Where Temple's bound loses for ¹Σ⁺, ³Σ⁺ and ³Π in Li₃He⁹⁺ (line with spacings R, 2R/3 and R, R = 1 bohr)

Two electrons move in the continuum around fixed nuclei: Li(1), Li(2), He and Li(3) lie on a line in that order, with spacings R, 2R/3 and R, where R = 1. In atomic units Ĥ = h₁ + h₂ + 1/r₁₂, with h = −∇²/2 − 3/r_Li(1) − 3/r_Li(2) − 2/r_He − 3/r_Li(3). Energies omit the nuclear repulsion, 6/0.667 + 6/1 + 9/1 + 6/1.667 + 9/1.667 + 9/2.667 ≈ 36.37. The point group is C∞v, of whose rotations about the z axis only multiples of 45° are used to sort the states. In each of the sectors ¹Σ⁺ (totally symmetric), ³Σ⁺ and ³Π (transforming like x), the levels are E₀ ≤ E₁ ≤ …, with each multiplet counted once. How is a trial function's residual spread over kinetic energy, and what does weighting it gain?

Bounds are rounded outwards (lower ones and ρ down, upper ones up), and gaps and percentages come from the printed numbers. Gaps, w and w·m are rounded up, and shares of ‖r‖² down.

Certified lower bounds on the levels of h include −12.504 (1σ), −10.118 (2σ), −9.345 (3σ), −7.393 (4σ), −6.804 (1π) and −5.400 (2π). Their sums bound the levels of Ĥ, as the repulsion is positive. Bazley's projection, 1/r₁₂ ≥ (Q r₁₂ Q)⁻¹ with Q spanned by the pairs of 35 orbitals, restores part of it:

sector | some low configurations without repulsion | Bazley's E₀ ≥ | Bazley's E₁ ≥
¹Σ⁺ | (1σ)² −25.008, 1σ 2σ −22.622, 1σ 3σ −21.849 | −23.413 | −21.589
³Σ⁺ | 1σ 2σ −22.622, 1σ 3σ −21.849, 1σ 4σ −19.897 | −21.814 | −21.065
³Π | 1σ 1π −19.308, 1σ 2π −17.904, 2σ 1π −16.922 | −18.375 | −17.177

For a normalized ψ of K symmetrized correlated Gaussians, λ = ⟨Ĥ⟩ is an upper bound and r = (Ĥ − λ)ψ is the residual. If λ < ρ ≤ E₁, then (Ĥ − E₀)(Ĥ − ρ) ≥ 0, which gives Temple's E₀ ≥ λ − ‖r‖²/(ρ − λ). Even with half its kinetic energy, h is certified to stay above −19. So with T the electrons' kinetic energy and any s > 0, Ĥ + c ≥ (T + s)/2 for c = 38 + s/2. Dividing the product by Ĥ + c discounts the residual's short wavelengths, and gives the weighted bound E₀ ≥ λ − μ(ρ + c)/(ρ − λ) for a certified μ ≥ 2⟨r|(T + s)⁻¹|r⟩. Both norms are rounded up far enough to cover the rounding of λ.

Both norms come from m(t) = ⟨r|exp(−tT)|r⟩, in which kinetic energies above about 1/t are damped: ‖r‖² = m(0), and μ must be at least 2∫exp(−st)m(t)dt over t > 0. That integrand is convex, so trapezoids overestimate it, and any μ ≥ Σ w·m will do. The weight w is exp(−st) times the lengths of the intervals beside t, with 2/s for the unbounded one. Each sector's first table has m for several bases, and that sum for the largest, all rounded up. Its second compares some smaller bases' gaps with their error, estimated by the height δ of their λ above the best one.

¹Σ⁺ has ρ = −21.589, s = 5 and c = 40.5:

t | m, K = 16 | m, K = 64 | m, K = 256 | w | w·m
0 | 23.8 | 6.55 | 1.01 | 5.00×10⁻⁶ | 5.05×10⁻⁶
5×10⁻⁶ | not computed | not computed | 0.135 | 2.00×10⁻⁵ | 2.70×10⁻⁶
2×10⁻⁵ | not computed | not computed | 0.0504 | 9.50×10⁻⁵ | 4.79×10⁻⁶
0.0001 | not computed | 1.26 | 0.0170 | 0.000480 | 8.16×10⁻⁶
0.0005 | 7.66 | 0.433 | 0.00609 | 0.00190 | 1.16×10⁻⁵
0.002 | 3.16 | 0.154 | 0.00236 | 0.00941 | 2.23×10⁻⁵
0.01 | 0.837 | 0.0358 | 0.000612 | 0.0457 | 2.80×10⁻⁵
0.05 | 0.139 | 0.00487 | 7.46×10⁻⁵ | 0.148 | 1.11×10⁻⁵
0.2 | 0.0152 | 0.000420 | 6.59×10⁻⁶ | 0.203 | 1.34×10⁻⁶

The sum is at most 9.51×10⁻⁵. With μ = 9.52×10⁻⁵ and λ = −23.28139 the gap is 9.52×10⁻⁵·18.911/1.69239 ≤ 0.00107, against Temple's 1.01/1.69239 ≤ 0.597. So E₀ ∈ [−23.28246, −23.28139].

K | λ | δ | ‖r‖² | μ | Temple gap/δ | weighted gap/δ
4 | −22.908 | 0.373 | 42.7 | 0.609 | 87 | 23
8 | −23.117 | 0.164 | 31.4 | 0.276 | 125 | 21
16 | −23.224 | 0.0574 | 23.8 | 0.119 | 254 | 24
32 | −23.267 | 0.0144 | 13.3 | 0.0312 | 550 | 24
64 | −23.2791 | 0.00229 | 6.55 | 0.00598 | 1692 | 29

³Σ⁺ has ρ = −21.065, s = 5 and c = 40.5:

t | m, K = 16 | m, K = 64 | m, K = 256 | w | w·m
0 | 30.9 | 8.96 | 1.50 | 5.00×10⁻⁶ | 7.50×10⁻⁶
5×10⁻⁶ | not computed | not computed | 0.208 | 2.00×10⁻⁵ | 4.16×10⁻⁶
2×10⁻⁵ | not computed | not computed | 0.0796 | 9.50×10⁻⁵ | 7.57×10⁻⁶
0.0001 | not computed | 1.93 | 0.0257 | 0.000480 | 1.24×10⁻⁵
0.0005 | 13.9 | 0.621 | 0.00745 | 0.00190 | 1.42×10⁻⁵
0.002 | 6.22 | 0.228 | 0.00249 | 0.00941 | 2.35×10⁻⁵
0.01 | 1.74 | 0.0605 | 0.000565 | 0.0457 | 2.59×10⁻⁵
0.05 | 0.287 | 0.00823 | 5.52×10⁻⁵ | 0.148 | 8.17×10⁻⁶
0.2 | 0.0321 | 0.000809 | 4.01×10⁻⁶ | 0.203 | 8.15×10⁻⁷

The sum is at most 0.000105. With μ = 0.000105 and λ = −21.78579 the gap is 0.000105·19.435/0.72079 ≤ 0.00284, against Temple's 1.50/0.72079 ≤ 2.09. So E₀ ∈ [−21.78863, −21.78579].

K | λ | δ | ‖r‖² | μ | Temple gap/δ | weighted gap/δ
4 | −21.116 | 0.670 | 45.3 | 0.795 | 1326 | 452
8 | −21.414 | 0.372 | 38.2 | 0.451 | 294 | 68
16 | −21.672 | 0.114 | 30.9 | 0.230 | 447 | 65
32 | −21.760 | 0.0258 | 16.6 | 0.0583 | 926 | 63

³Π has ρ = −17.177, s = 10 and c = 43 (its Gaussians also reach ³Φ, which Bazley's bound puts above −15.424):

t | m, K = 16 | m, K = 64 | m, K = 256 | w | w·m
0 | 11.0 | 3.60 | 0.651 | 2.00×10⁻⁵ | 1.31×10⁻⁵
2×10⁻⁵ | not computed | not computed | 0.0422 | 0.000100 | 4.22×10⁻⁶
0.0001 | not computed | 0.612 | 0.0182 | 0.000480 | 8.74×10⁻⁶
0.0005 | 2.86 | 0.220 | 0.00733 | 0.00190 | 1.40×10⁻⁵
0.002 | 1.28 | 0.0861 | 0.00309 | 0.00932 | 2.88×10⁻⁵
0.01 | 0.436 | 0.0253 | 0.000903 | 0.0435 | 3.93×10⁻⁵
0.05 | 0.100 | 0.00416 | 0.000150 | 0.116 | 1.74×10⁻⁵
0.2 | 0.0111 | 0.000440 | 1.60×10⁻⁵ | 0.0474 | 7.59×10⁻⁷

The sum is at most 0.000127. With μ = 0.000127 and λ = −18.33992 the gap is 0.000127·25.823/1.16292 ≤ 0.00283, against Temple's 0.651/1.16292 ≤ 0.560. So E₀ ∈ [−18.34275, −18.33992].

K | λ | δ | ‖r‖² | μ | Temple gap/δ | weighted gap/δ
1 | −17.354 | 0.986 | 27.4 | 1.07 | 157 | 158
2 | −17.781 | 0.559 | 25.9 | 0.528 | 77 | 40
4 | −18.064 | 0.276 | 19.5 | 0.289 | 80 | 30
8 | −18.229 | 0.111 | 17.0 | 0.143 | 146 | 32
16 | −18.306 | 0.0339 | 11.0 | 0.0540 | 287 | 36

At most 2.72 m(t) of ‖r‖² can lie at kinetic energies T < 1/t, so the rest lies higher. That share is shown for the largest basis, using a lower bound on its ‖r‖². The table also gives the factors by which the error and the two norms fall as K grows, and the enclosure's width relative to the ionization energy (the ion's ground energy, from a separate trial function, less this level's upper bound: −12.490 + 23.281 = 10.791 for ¹Σ⁺, −12.490 + 21.785 = 9.295 for ³Σ⁺, −12.490 + 18.339 = 5.849 for ³Π).

sector | share of ‖r‖² | K | δ falls by | μ by | ‖r‖² by | width | seconds for the largest basis
¹Σ⁺ | 1 − 2.72·0.0504/1.00 ≥ 86% at T > 50000 | 16 → 64 | 25 | 20 | 3.6 | 0.0099% | 40
³Σ⁺ | 1 − 2.72·0.0796/1.49 ≥ 85% at T > 50000 | 8 → 32 | 14 | 7.7 | 2.3 | 0.031% | 54
³Π | 1 − 2.72·0.0422/0.648 ≥ 82% at T > 50000 | 4 → 16 | 8.1 | 5.4 | 1.8 | 0.048% | 96